Three spinless fermions on a ring with a barrier

Three spinless fermions (ħ = m = 1) move in the continuum on a ring of circumference 8, with −4 ≤ x ≤ 4, in the potential v(x) = 2χ[−0.25, 0.25], where χ is 1 on its interval and 0 elsewhere. They have the softened dipolar repulsion w(r) = 2/(r² + 0.5625)^(3/2) along the chord r = (8/π)|sin(πΔx/8)|. E is the lowest level without flux. What does a flux Φ of half a quantum do?

Bounds, including those on w and one-particle levels, are rounded outwards (lower ones down, upper ones up). Tabulated gaps come from the printed numbers.

The lowest one-particle levels are:
Φ | orbital | free wavenumber | energy to first order in v | certified at least
0 | 1 | 0 | 0 + 0.125 | 0.053
0 | 2, 3 | ±(1/4)π | 0.308 + 0.125 ± 0.122 | 0.311, 0.501
0 | 4, 5 | ±(1/2)π | 1.234 + 0.125 ± 0.113 | 1.245, 1.471
0 | 6, 7 | ±(3/4)π | 2.776 + 0.125 ± 0.098 | 2.800, 3.017
½ | 1, 2 | ±(1/8)π | 0.077 + 0.125 ± 0.124 | 0.077, 0.217
½ | 3, 4 | ±(3/8)π | 0.694 + 0.125 ± 0.118 | 0.700, 0.916
Dropping w gives E ≥ 0.053 + 0.311 + 0.501 = 0.865, and w ≥ w(8/π) ≥ 0.106 for each of three pairs raises that to 1.183.

A preliminary trial state gives E ≤ 1.72. Bazley's inequality w ≥ P[P(w + c)⁻¹P]⁻¹P − c holds for any projection P and shift c > 0. If P keeps the orbital products with energy under the cutoff 1.72 + 3c, all others stay at or above 1.72, and a finite matrix gives the bound. Projected singly, the pairs in the orbitals (1,2,3), even or odd under exchange, would trade means for harmonic means:
pair | number | ⟨w⟩ | 1/⟨1/(w + 0.02)⟩ − 0.02
(1,2) odd | 1 | 0.946 − 0.709 ≈ 0.237 | 0.156
(1,3) odd | 1 | 0.854 − 0.573 ≈ 0.281 | 0.170
(2,3) odd | 1 | 0.791 − 0.362 ≈ 0.429 | 0.232
First order is about 0.865 + 0.237 + 0.281 + 0.429 ≈ 1.812. The cutoff 1.78 keeps two states and gives 1.439. The best trial state's main configurations in the first eight orbitals have these uncertified weights.
orbitals | energy | in that matrix's lowest state | in the best trial state
(1,2,3) | 0.053 + 0.311 + 0.501 = 0.865 | 1.0000 | 0.9645
(1,4,5) | 0.053 + 1.245 + 1.471 = 2.769 | left out | 0.0164
(1,3,4) | 0.053 + 0.501 + 1.245 = 1.799 | left out | 0.0104
(2,4,6) | 0.311 + 1.245 + 2.800 = 4.356 | left out | 0.0016
(3,4,5) | 0.501 + 1.245 + 1.471 = 3.217 | left out | 0.0014
(2,5,7) | 0.311 + 1.471 + 3.017 = 4.799 | left out | 0.0010
(1,6,7) | 0.053 + 2.800 + 3.017 = 5.870 | left out | 0.0009
all others | – | under 0.0005 | 0.0038

Rayleigh–Ritz gives upper bounds, and gaps are relative to w's effect, 0.850.
c | cutoff | states | lower | upper | gap | time
0.02 | 1.78 | 2 | 1.43 | 1.82 | 46% | 60 ms
0.15 | 2.17 | 6 | 1.52 | 1.80 | 33% | 60 ms
0.7 | 3.82 | 15 | 1.676 | 1.747 | 8.4% | 70 ms
1.5 | 6.22 | 38 | 1.705 | 1.719 | 1.6% | 80 ms
3 | 10.72 | 99 | 1.7129 | 1.7152 | 0.27% | 0.10 s
7 | 22.72 | 349 | 1.71438 | 1.71455 | 0.020% | 0.27 s
15 | 46.72 | 1137 | 1.714463 | 1.714516 | 0.0062% | 1.7 s
At the fixed cutoff 22.72, c = 0.35 gives 1.71391, c = 3.5 gives 1.71430, c = 7 gives 1.71438 and c = 7.7 gives only the omitted states' 22.72 − 3 × 7.7 = −0.38. Altogether 1.714463 ≤ E ≤ 1.714516. Even without w, the enclosures of the orbital energies would leave a gap of 4.6×10⁻⁵.

The same method encloses the other state.
state | bound without w | main orbitals and weight | lower | upper | minus E
lowest level at Φ = ½ | 0.994 | (1,2,3), 96% | 1.830906 | 1.830939 | [0.116390, 0.116476]
The flux raises the ground state by between 0.116390 and 0.116476.

Other repulsions give:
w | ground state at Φ = 0 | at Φ = ½ | shift
0.2/(r² + 0.5625)^(3/2) | [0.95941, 0.95947] | [1.08736, 1.08740] | [0.12789, 0.12799]
0.5/(r² + 0.5625)^(3/2) | [1.09501, 1.09508] | [1.22081, 1.22085] | [0.12573, 0.12584]
1/(r² + 0.5625)^(3/2) | [1.31094, 1.31101] | [1.43330, 1.43336] | [0.12229, 0.12242]
3/(r² + 0.5625)^(3/2) | [2.09145, 2.09153] | [2.20318, 2.20324] | [0.11165, 0.11179]